Uncertainty principles compared for a Coulomb-plus-quadratic potential in three dimensions

(a) A particle in three dimensions has H = −∇² + V with V = 2r² − 2/r (ħ²/2m = 1). E₀ is its lowest energy with angular momentum ℓ = 3. Find which inequalities for the kinetic energy T bound E₀, and how well.
(b) As in (a), with V = 2r² − 16/r.

Bounds are rounded outwards (lower ones down, upper ones up). Gaps and percentages come from the rounded numbers as printed.

(a) Writing ψ = r³Yf(r), with Y a spherical harmonic, makes f a radial function in 9 dimensions, with ∇²f = f″ + 8f′/r and weight r⁸.

The radial field r^q has divergence (q + 8)r^(q − 1), so Cauchy–Schwarz gives 4T⟨r^(2q)⟩ ≥ (q + 8)²⟨r^(q − 1)⟩². The power means ⟨r^k⟩^(1/k) grow with k.

Hardy, q = −1. T ≥ (49/4)⟨1/r²⟩, so H ≥ U = 2r² − 2/r + 49/(4r²), and
  r²(U − 43/5) = 2r⁴ − 43r²/5 − 2r + 49/4 = 2(r² − 23/10)² + (3/5)(r − 5/3)² + 1/300 ≥ 0
gives E₀ ≥ 43/5 = 8.6.

Coulomb, q = 0. With s = 1/⟨1/r⟩, T ≥ 16/s², while ⟨r²⟩ ≥ s² and ⟨1/r⟩ = 1/s. So ⟨H⟩ ≥ F = 2s² − 2/s + 16/s², and
  s²(F − 101/10) = 2s⁴ − 101s²/10 − 2s + 16 = 2(s² − 8/3)² + (9/16)(s − 16/9)² + s²/240 ≥ 0
gives E₀ ≥ 101/10 = 10.1.

Heisenberg, q = 1. With s = √⟨r²⟩, T ≥ 81/(4s²). But ⟨1/r⟩ ≥ 1/s points the wrong way for −2/r, so the minimum of 2s² − 2/s + 81/(4s²), about 11.59, is not shown to be a bound. Numerically it lies above E₀.

Sharing T. A share α holds off the attraction, as αT − 2⟨1/r⟩ ≥ −1/(16α) by q = 0, and the rest uses q = 1, with s = √⟨r²⟩ and T ≥ 81/(4s²). The best share is near 0.097. For α = 1/10 the rest is at least F = 2s² + 729/(40s²), and
  s²(F − 181/15) = 2s⁴ − 181s²/15 + 729/40 = 2(s² − 181/60)² + 11/450 ≥ 0
gives E₀ ≥ −5/8 + 181/15 = 1373/120 > 11.4416.

Upper bound. The mean energy of any trial state is at least E₀. The state f = e^(−a²r²/2) has ⟨rⁿ⁺²⟩/⟨rⁿ⟩ = (n + 9)/(2a²) and ⟨r⟩ = 128/(35√π·a), and kinetic energy 9a²/2. So ⟨H⟩ = 9a²/2 + 9/a² − 64a/(35√π), which has a minimum near a = 1.22, and a = 49/40 gives E₀ ≤ 21609/3200 + 14400/2401 − 56/(25√π) < 11.4866.

So 11.4416 ≤ E₀ ≤ 11.4866, a gap of 0.67% of the kinetic energy (6.69). Numerically (uncertified) E₀ ≈ 11.48384. On the same scale the lower bounds 8.6000, 10.1000 and 11.4416 miss it by 43%, 21% and 0.63%, and the upper by 0.041%.

(b) Hardy, q = −1. T ≥ (49/4)⟨1/r²⟩, so H ≥ U = 2r² − 16/r + 49/(4r²), and
  r²(U + 101/50) = 2r⁴ + 101r²/50 − 16r + 49/4 = 2(r² − 5/4)² + (351/50)(r − 400/351)² + 23/2808 ≥ 0
gives E₀ ≥ −101/50 = −2.02.

Coulomb, q = 0. With s = 1/⟨1/r⟩, T ≥ 16/s², while ⟨r²⟩ ≥ s² and ⟨1/r⟩ = 1/s. So ⟨H⟩ ≥ F = 2s² − 16/s + 16/s², and
  s²(F − 1/2) = 2s⁴ − s²/2 − 16s + 16 = (s − 5/4)²(2s² + 5s + 19/8) + (13/2)(s − 11/8)² ≥ 0
gives E₀ ≥ 1/2 = 0.5.

Heisenberg, q = 1. With s = √⟨r²⟩, T ≥ 81/(4s²). But ⟨1/r⟩ ≥ 1/s points the wrong way for −16/r, so the minimum of 2s² − 16/s + 81/(4s²), about 2.802, is not shown to be a bound. Numerically it lies above E₀.

Sharing T. A share α holds off the attraction, as αT − 16⟨1/r⟩ ≥ −4/α by q = 0, and the rest uses q = 1, with s = √⟨r²⟩ and T ≥ 81/(4s²). The best share is near 0.62. For α = 3/5 the rest is at least F = 2s² + 81/(10s²), and
  s²(F − 8) = 2s⁴ − 8s² + 81/10 = 2(s² − 2)² + 1/10 ≥ 0
gives E₀ ≥ −20/3 + 8 = 4/3 > 1.333.

Upper bound. Take f = φ = r^(3/2) e^(−9r/2), so that f′/φ = 3/(2r) − 9/2. Averaging over the normalized φ², ⟨rⁿ⁺¹⟩/⟨rⁿ⟩ = (n + 12)/9, so ⟨1/r²⟩ = 81/110, ⟨1/r⟩ = 9/11 and ⟨r²⟩ = 52/27. Then
  kinetic = ⟨81/4 − 27/(2r) + 9/(4r²)⟩ = 81/4 − 243/22 + 729/440 = 4779/440
  potential = ⟨2r² − 16/r⟩ = 104/27 − 144/11 = −2744/297
and E₀ ≤ 4779/440 − 2744/297 = 19273/11880 < 1.623.

So 1.333 ≤ E₀ ≤ 1.623, a gap of 2.8% of the kinetic energy (10.4). Numerically (uncertified) E₀ ≈ 1.5777. On the same scale the lower bounds −2.020, 0.500 and 1.333 miss it by 35%, 10% and 2.4%, and the upper by 0.44%.